Casimir inequalities for the spin-(1, 1, ½, 1, 1) Heisenberg kagome strip

Each cell n ∈ ℤ has spins aₙ, bₙ, cₙ, dₙ and fₙ of lengths 1, 1, ½, 1 and 1 (ħ = 1), and

H = Σₙ [2 (aₙ·cₙ + bₙ·cₙ + cₙ·dₙ + cₙ·fₙ) + aₙ·dₙ + bₙ·fₙ + 4 (dₙ·aₙ₊₁ + fₙ·bₙ₊₁)].

Bound the ground-state energy per cell, e, in exact rationals by adding angular momenta.

Bounds and percentage ranges are rounded outwards (lower ends down, upper ends up), but a fraction's decimal after ≈ is rounded to the nearest. The gap and percentages come from the printed bounds.

Averaged over n, let x = ⟨aₙ·cₙ + bₙ·cₙ + cₙ·dₙ + cₙ·fₙ⟩/4, y = ⟨aₙ·dₙ + bₙ·fₙ⟩/2 and z = ⟨dₙ·aₙ₊₁ + fₙ·bₙ₊₁⟩/2, so that e = 8x + 2y + 8z. A block here is two groups of spins, with one coupling inside each and one between them. The pairs in a group of total length A add up to [A(A + 1) − Σs(s + 1)]/2, and groups of lengths A ≥ B have a scalar product in [−B(A + 1), AB]. A block's lowest level, averaged over its images under the lattice's symmetries, is a linear inequality on the means, and a linear program combines these.

Single bonds give x ≥ −1, y ≥ −2 and z ≥ −2, so e ≥ −8 − 4 − 16 = −28.

Blocks of three spins:
- (a₁ + c₁ + d₁)² ≥ 3/4 (spin ½ or more) puts its three pairs' sum at or above (3/4 − 2×2 − 3/4)/2, so 2x + y ≥ −2 (the last optimum had −4).
- d₁·(c₁ + a₂) ≥ −1×(3/2 + 1), so x + z ≥ −5/2 (was −3).
Then e = 2(2x + y) + 4(x + z) + 4z ≥ −4 − 10 − 8 = −22. An optimal point is x = −1/2, y = −1, z = −2. Such blocks of four, five or six gain nothing in x, y and z alone.

Bring in the uncoupled p = ⟨cₙ·aₙ₊₁ + cₙ·bₙ₊₁ + dₙ·cₙ₊₁ + fₙ·cₙ₊₁⟩/4, which must cancel in the end:
- With c₁ + d₁ of length ½ or 3/2, (a₁ + a₂)·(c₁ + d₁) + 2 c₁·d₁ is at least −3/2 − 2 = −7/2 or −9/2 + 1 = −7/2, so 3x + y + z + p ≥ −7/2.
- c₁·a₂ ≤ ½×1, so p ≤ 1/2.
Then e = 2(3x + y + z + p) + 2(x + z) + 4z − 2p ≥ −7 − 5 − 8 − 1 = −21. An optimal point is x = −1/2, y = −1/2, z = −2, p = 1/2.

Bring in the uncoupled q = ⟨aₙ·aₙ₊₁ + bₙ·bₙ₊₁ + dₙ·dₙ₊₁ + fₙ·fₙ₊₁⟩/4, which must cancel in the end:
- With a₁ + c₁ + a₂ of length ½, 3/2 or 5/2, 5 d₁·(a₁ + c₁ + a₂) + 2 (a₁·c₁ + a₁·a₂ + c₁·a₂) is at least −5 − 4 = −9, −25/2 − 1 = −27/2 or −35/2 + 4 = −27/2, so 7x + 5y + 5z + 2p + 2q ≥ −27/2.
- (c₁ + d₁ + a₂)² ≥ 3/4 (spin ½ or more) puts its three pairs' sum at or above (3/4 − 3/4 − 2×2)/2, so x + z + p ≥ −2.
- With a₁ + c₁ of length ½ or 3/2, −3 a₂·(a₁ + c₁) + 2 a₁·c₁ is at least −3/2 − 2 = −7/2 or −9/2 + 1 = −7/2, so 2x − 3p − 3q ≥ −7/2.
- With d₁ + a₂ of length 0, 1 or 2, a₁·(d₁ + a₂) + 2 d₁·a₂ is at least 0 − 4 = −4, −2 − 2 = −4 or −3 + 2 = −1, so y + 2z + q ≥ −4.
Then e = (4/15)(7x + 5y + 5z + 2p + 2q) + (14/3)(x + z) + (2/3)(x + z + p) + (2/5)(2x − 3p − 3q) + (2/3)(y + 2z + q) ≥ −18/5 − 35/3 − 4/3 − 7/5 − 8/3 = −62/3 ≈ −20.6667. An optimal point is x = −1/2, y = −1/3, z = −2, p = 1/2, q = 1/3.

All two-group blocks of up to six among seven consecutive spins (ordered a₁, b₁, c₁, d₁, f₁, a₂, …), with 12 unknowns, give e ≥ −2624/129 ≈ −20.3411 from 10 inequalities, a separate certificate that is not printed. The uncoupled p and q were picked with hindsight, by trying subsets of the means in this program's certificate.

From above, take products of blocks in which two groups at full length are coupled to their least total spin. The projection theorem gives the moments, and a bond between blocks has their product. Periods of 1 and 2 cells were searched.
- Single spins, repeated every cell: point a₁, f₁ up and b₁, c₁, d₁ down. Then x = (2×1/2 − 2×1/2)/4 = 0, y = −1 and z = −1, so e ≤ −10.
- Pairs, repeated every cell: couple d₁ with a₂ to a singlet, so that ⟨d₁·a₂⟩ = −2; likewise f₁ with b₂; point c₁ up. Then x = 0, y = 0 and z = −2, so e ≤ −16.
- Up to five spins, repeated every two cells: couple c₁ + a₂ (spin 3/2) with d₁ + c₂ (spin 3/2) to a singlet, so that, for example, ⟨c₁·c₂⟩ = −5/12, ⟨d₁·a₂⟩ = −5/3 and ⟨c₁·d₁⟩ = −5/6; couple f₁ with b₂ to a singlet, so that ⟨f₁·b₂⟩ = −2; likewise d₂ with a₃; likewise f₂ with b₃. Then x = (6×0 − 2×5/6)/8 = −5/24, y = 0 and z = (−5/3 − 3×2)/4 = −23/12, so e ≤ −17.

Numerically, weighted clusters of 9 spins certify e ≥ −18.482 (0.1 s for the best cluster tried), and a matrix-product state of bond dimension 32 certifies e ≤ −18.113 (1 s). The gap between the rational bounds −2624/129 (from all two-group blocks) and −17 is 3.34, about 18% of |e| ≈ 18.113. By the numerical bounds, the rational lower bound's own error is 55 to 67% of that gap.

The matrix-product state has x = −0.375, y = −0.045, z = −1.878, p = 0.283 and q = 0.050 (uncertified). Its excess over −62/3 is the sum of each inequality's slack times its multiplier:

inequality | slack | multiplier | product
7x + 5y + 5z + 2p + 2q ≥ −27/2 | 1.926 | 4/15 | 0.514
x + z ≥ −5/2 | 0.247 | 14/3 | 1.153
x + z + p ≥ −2 | 0.030 | 2/3 | 0.020
2x − 3p − 3q ≥ −7/2 | 1.751 | 2/5 | 0.700
y + 2z + q ≥ −4 | 0.249 | 2/3 | 0.166

These products, from the rounded means, add up to 2.553.